Anharmonic zero-point energy of HOF

In dimensionless normal coordinates q ∈ ℝ³, without rotational and Coriolis terms, model HOF by H = Σωᵢ(pᵢ² + qᵢ²)/2 + V₃ + V₄ + 4Σqᵢ⁶, with pᵢ = −i∂ᵢ. In cm⁻¹, ω₁ = 3728 (O–H stretch), ω₂ = 1405 (bend) and ω₃ = 980 (O–F stretch), and

V₃ = −448q₁³ + 320q₁q₂² − 196q₁q₂q₃ − 28q₂³ − 56q₂²q₃ − 57q₃³,
V₄ = 70q₁⁴ − 198q₁²q₂² + 106q₁²q₂q₃ − 14q₁²q₃² + 14q₂⁴ + 16q₂²q₃² + 5q₃⁴.

These are the leading terms, rounded, of a fit to B3LYP/def2-TZVPP gradients, and the sextic wall is added by hand. Bound the lowest eigenvalue E. All claims are about this model, not about experiment.

Bounds, including any figure marked "at least", are rounded outwards (lower ones down, upper ones up), and the threshold for t is rounded up. Widths and percentages come from the printed numbers.

The wall is needed. Without it, the potential along q = t(1, 1, 0) is 2566.5t² − 156t³ − 114t⁴, negative beyond t = 4.11, so a wave packet moved out there has arbitrarily low energy.

The harmonic ground state has energy 3056.5, plus ¾(70 + 14 + 5) + ¼(−198 − 14 + 16) = 17.75 from V₄ and 22.5 from the wall. So E ≤ 3096.75. At second order, V₃'s mean slopes lower this by 512²/7456 + 42²/2810 + 113.5²/1960 = 42.36, and its three-quantum states by 19.34 (13.46 from q₁³). The result, 3035.05, is no bound.

For polynomials Wᵢ(q), ‖(∂ᵢ + Wᵢ)ψ‖² ≥ 0 says that pᵢ² ≥ ∂ᵢWᵢ − Wᵢ². So E ≥ L if the potential plus Σωᵢ(∂ᵢWᵢ − Wᵢ²)/2 − L is a sum of squares. A semidefinite program finds W and a Gram matrix of size 20, which are then made exact and checked. The slack is the distance from L to the best upper bound, 3040.19, relative to the 56.6 by which the harmonic state lies above that.

terms in Wᵢ | coefficients | L | slack | time
linear | 12 | 2281.1 | 1340% | 100 ms
linear, and qᵢ², qᵢ³ | 18 | 2658.0 | 675% | 90 ms
any quadratic (without qᵢ³) | 30 | 2534.0 | 894% | 100 ms
cubic in qᵢ and one other mode | 48 | 2980.1 | 106% | 200 ms
any cubic | 60 | 3026.1 | 25% | 200 ms

Ritz's method gives E ≤ 3056.06 with up to 2 quanta (10 states), 3040.65 with up to 4 quanta (35 states), 3040.25 with up to 6 quanta (84 states) and 3040.19 with up to 14 quanta (680 states).

The last certificate's largest terms are

W₁ ≈ 0.996q₁ − 0.115q₁² − 0.096 + 0.04q₂² − 0.028q₁q₂²
W₂ ≈ 0.992q₂ + 0.116q₁q₂ − 0.066q₁²q₂ − 0.042q₁q₃ − 0.028q₂q₃
W₃ ≈ 1.008q₃ − 0.075 − 0.054q₃² − 0.039q₁q₂ + 0.021q₁²q₂

To first order, −448q₁³ calls for 3·(−448)/11184 = −0.12 as the coefficient of q₁² in W₁; the optimum has −0.12. The dual program is a relaxation: it minimizes the energy over moments of q that obey just these inequalities. The next table gives the fall in L when one Wᵢ alone is kept linear, and uncertified moments for linear W / cubic W / the best Ritz state.

mode | loss | ⟨q⟩ | ⟨q²⟩ | ⟨q⁴⟩
1 (3728) | 290 | −0.045 / 0.135 / 0.129 | 0.629 / 0.542 / 0.530 | 5.56 / 0.83 / 0.86
2 (1405) | 16 | −0.042 / 0.027 / 0.025 | 0.964 / 0.507 / 0.501 | 10.71 / 0.78 / 0.74
3 (980) | 25 | 0.077 / 0.106 / 0.100 | 0.789 / 0.504 / 0.494 | 3.50 / 0.76 / 0.72

Of the first row's slack, the second row (one-mode terms) removes 50%, and the fourth (those and pairs of modes) 92%. For this model of HOF, 3026.1 ≤ E ≤ 3040.19, a width of 0.46% of E. The harmonic value 3056.5 is too high by at least 16, and the second-order one is not excluded. With the wall raised from 4, the same methods give [3055, 3083] (width 28) at 12 and [3138, 3194] (width 56) at 40.

Gaps and ratios use the printed bounds unless stated. Intermediate decimals and uncertified values are each rounded from full precision, but the second-order result uses the printed terms. The final lower bound is the row 'any cubic', and needs its whole certificate, not just the terms printed.